A sum of squares for the transverse-field Ising model on a graph of five sites and six bonds

Each site has a spin ½ with Pauli matrices X, Y, Z, and a string is a product of these. Enclose the lowest eigenvalue E₀ of
  (a) H = Z₁Z₂ + Z₁Z₃ + 4Z₂Z₃ + 3Z₂Z₄ + 3Z₃Z₄ + Z₄Z₅ − X₁ − 5X₂ − 5X₃ − 2X₄ − 2X₅
  (b) H = −3Z₁Z₂ − 3Z₁Z₃ − 3Z₂Z₃ − 3Z₂Z₄ − 3Z₃Z₄ − 3Z₄Z₅ − X₁ − X₂ − X₃ − X₄ − X₅

Bounds are rounded outwards (lower ones down, upper ones up). Unless stated otherwise, percentages come from the rounded numbers as printed.

(a) Giving each term its own lowest eigenvalue, E₀ ≥ −28. The aim is to write the energy as a constant plus squares A†A, whose means cannot be negative. H is unchanged by the site permutation (2 3). Average the ground state over the group that this generates, and write ≃ between operators that then have equal means. Then H ≃ 2Z₁Z₂ + 4Z₂Z₃ + 6Z₂Z₄ + Z₄Z₅ − X₁ − 10X₂ − 2X₄ − 2X₅. In A†A, two strings with real coefficients leave a cross term only if they commute, and a relative factor i reverses that. Take
  A₁ = 3 + 6Z₂Z₃ + 5Z₂Z₄ − 4iZ₂Y₃ − 3iZ₂Y₄
    A₁†A₁ = 95 + 36Z₂Z₃ + 30Z₂Z₄ + 60Z₃Z₄ − 48X₃ − 30X₄ + 24Y₃Y₄ ≃ 95 + 36Z₂Z₃ + 90Z₂Z₄ − 48X₂ − 30X₄ + 24Y₂Y₄
  A₂ = 4 + Z₁Z₃ + Z₂Z₃ − 4X₃ + iZ₃Y₄
    A₂†A₂ = 35 + 8Z₁Z₃ + 8Z₂Z₃ − 32X₃ + 2Z₁Z₂ − 8Y₃Y₄ ≃ 35 + 10Z₁Z₂ + 8Z₂Z₃ − 32X₂ − 8Y₂Y₄
  A₃ = 2 + Z₄Z₅ − 2X₅
    A₃² = 9 + 4Z₄Z₅ − 8X₅
Let W = 4A₁†A₁ + 12A₂†A₂ + 15A₃², and compare it with the energy term by term:
operator | coefficient in W | in 60H
Z₁Z₂ | 12·10 = 120 | 120
Z₂Z₃ | 4·36 + 12·8 = 240 | 240
Z₂Z₄ | 4·90 = 360 | 360
Z₄Z₅ | 15·4 = 60 | 60
X₁ | 0 | −60
X₂ | 4·(−48) + 12·(−32) = −576 | −600
X₄ | 4·(−30) = −120 | −120
X₅ | 15·(−8) = −120 | −120
Y₂Y₄ | 4·24 + 12·(−8) = 0 | 0
1 | 4·95 + 12·35 + 15·9 = 935 | 0
So 60H ≃ W − 935 − 60X₁ − 24X₂. As ⟨W⟩ ≥ 0 and no string's mean exceeds 1 in size, E₀ ≥ (−935 − 60 − 24)/60 = −1019/60 ≥ −16.9834.

For an upper bound, take these blocks side by side (unnormalized, with Z = 1 on ↑):
  |↑⟩ + |↓⟩ on site 1, with ⟨X₁⟩ = 1, ⟨Z₁⟩ = 0
  |↑↑↑⟩ + 2|↑↑↓⟩ + 2|↑↓↑⟩ + 2|↑↓↓⟩ + 2|↓↑↑⟩ + 2|↓↑↓⟩ + 2|↓↓↑⟩ + |↓↓↓⟩ on sites 2, 3 and 4, with ⟨X₂⟩ = ⟨X₃⟩ = ⟨X₄⟩ = 12/13, ⟨Z₂⟩ = ⟨Z₃⟩ = ⟨Z₄⟩ = 0, ⟨Z₂Z₃⟩ = ⟨Z₂Z₄⟩ = ⟨Z₃Z₄⟩ = −3/13
  |↑⟩ + |↓⟩ on site 5, with ⟨X₅⟩ = 1, ⟨Z₅⟩ = 0
A term's mean is the product of its parts' means in the blocks. This gives ⟨H⟩ = 4·(−3/13) + 3·(−3/13) + 3·(−3/13) − 1 − 5·(12/13) − 5·(12/13) − 2·(12/13) − 2 = −213/13 ≤ −16.3846.

Hence −16.9834 ≤ E₀ ≤ −16.3846, a gap of 3.7% of the trial energy's depth below the spectrum's mean (at 0). Numerically (uncertified) E₀ ≈ −16.6488, so the lower bound has 56% of the slack. Of the unrounded lower bound's slack in the ground state, in shares rounded to add up, the squares in turn hold 40%, 23%, 18%, and the leftover terms 19%.

(b) Term by term, E₀ ≥ −23. Average as before. Then H ≃ −6Z₁Z₂ − 3Z₂Z₃ − 6Z₂Z₄ − 3Z₄Z₅ − X₁ − 2X₂ − X₄ − X₅. Take
  A₁ = 5 − 5Z₂Z₄ − X₄ + iY₂Z₃
    A₁†A₁ = 52 − 50Z₂Z₄ − 10X₄ − 10X₂Z₃Z₄ ≃ 52 − 50Z₂Z₄ − 10X₄ − 10Z₂X₃Z₄
  A₂ = 5 − 5Z₁Z₂ + iY₁Z₂ + iY₂Z₃
    A₂†A₂ = 52 − 50Z₁Z₂ − 10X₁ − 10Z₁X₂Z₃ ≃ 52 − 50Z₁Z₂ − 10X₁ − 10Z₁Z₂X₃
  A₃ = 3 − 3Z₂Z₃ − iZ₁Y₃ + 2iZ₂Y₃ − iY₃Z₄
    A₃†A₃ = 24 − 18Z₂Z₃ + 6Z₁Z₂X₃ − 12X₃ + 6Z₂X₃Z₄ − 4Z₁Z₂ + 2Z₁Z₄ − 4Z₂Z₄ ≃ 24 − 18Z₂Z₃ + 6Z₁Z₂X₃ − 12X₂ + 6Z₂X₃Z₄ − 4Z₁Z₂ + 2Z₁Z₄ − 4Z₂Z₄
  A₄ = 3Z₄ − 3Z₅ + iY₅
    A₄†A₄ = 19 − 18Z₄Z₅ − 6X₅
Let W = 3A₁†A₁ + 3A₂†A₂ + 5A₃†A₃ + 5A₄†A₄:
operator | in W | in 30H
Z₁Z₂ | 3·(−50) + 5·(−4) = −170 | −180
Z₂Z₃ | 5·(−18) = −90 | −90
Z₂Z₄ | 3·(−50) + 5·(−4) = −170 | −180
Z₄Z₅ | 5·(−18) = −90 | −90
X₁ | 3·(−10) = −30 | −30
X₂ | 5·(−12) = −60 | −60
X₄ | 3·(−10) = −30 | −30
X₅ | 5·(−6) = −30 | −30
Z₂X₃Z₄ | 3·(−10) + 5·6 = 0 | 0
Z₁Z₂X₃ | 3·(−10) + 5·6 = 0 | 0
Z₁Z₄ | 5·2 = 10 | 0
1 | 3·52 + 3·52 + 5·24 + 5·19 = 527 | 0
So 30H ≃ W − 527 − 10Z₁Z₂ − 10Z₂Z₄ − 10Z₁Z₄. Thus E₀ ≥ (−527 − 10 − 10 − 10)/30 = −557/30 ≥ −18.5667.

For an upper bound, take these blocks side by side:
  |↓↓⟩ on sites 1 and 2, with ⟨X₁⟩ = ⟨X₂⟩ = 0, ⟨Z₁⟩ = ⟨Z₂⟩ = −1, ⟨Z₁Z₂⟩ = 1
  |↓↓↑⟩ + 5|↓↓↓⟩ on sites 3, 4 and 5, with ⟨X₃⟩ = ⟨X₄⟩ = 0, ⟨Z₃⟩ = ⟨Z₄⟩ = −1, ⟨X₅⟩ = 5/13, ⟨Z₃Z₄⟩ = 1, ⟨Z₄Z₅⟩ = 12/13
This gives ⟨H⟩ = −3 − 3·(−1)·(−1) − 3·(−1)·(−1) − 3·(−1)·(−1) − 3 − 3·(12/13) − 5/13 = −236/13 ≤ −18.1538.

Hence −18.5667 ≤ E₀ ≤ −18.1538, a gap of 2.3% of the trial energy's depth below the spectrum's mean (at 0). Numerically E₀ ≈ −18.4163, so the upper bound has 64% of the slack. The squares hold 27%, 17%, 30%, 14%, and the leftover terms 12%.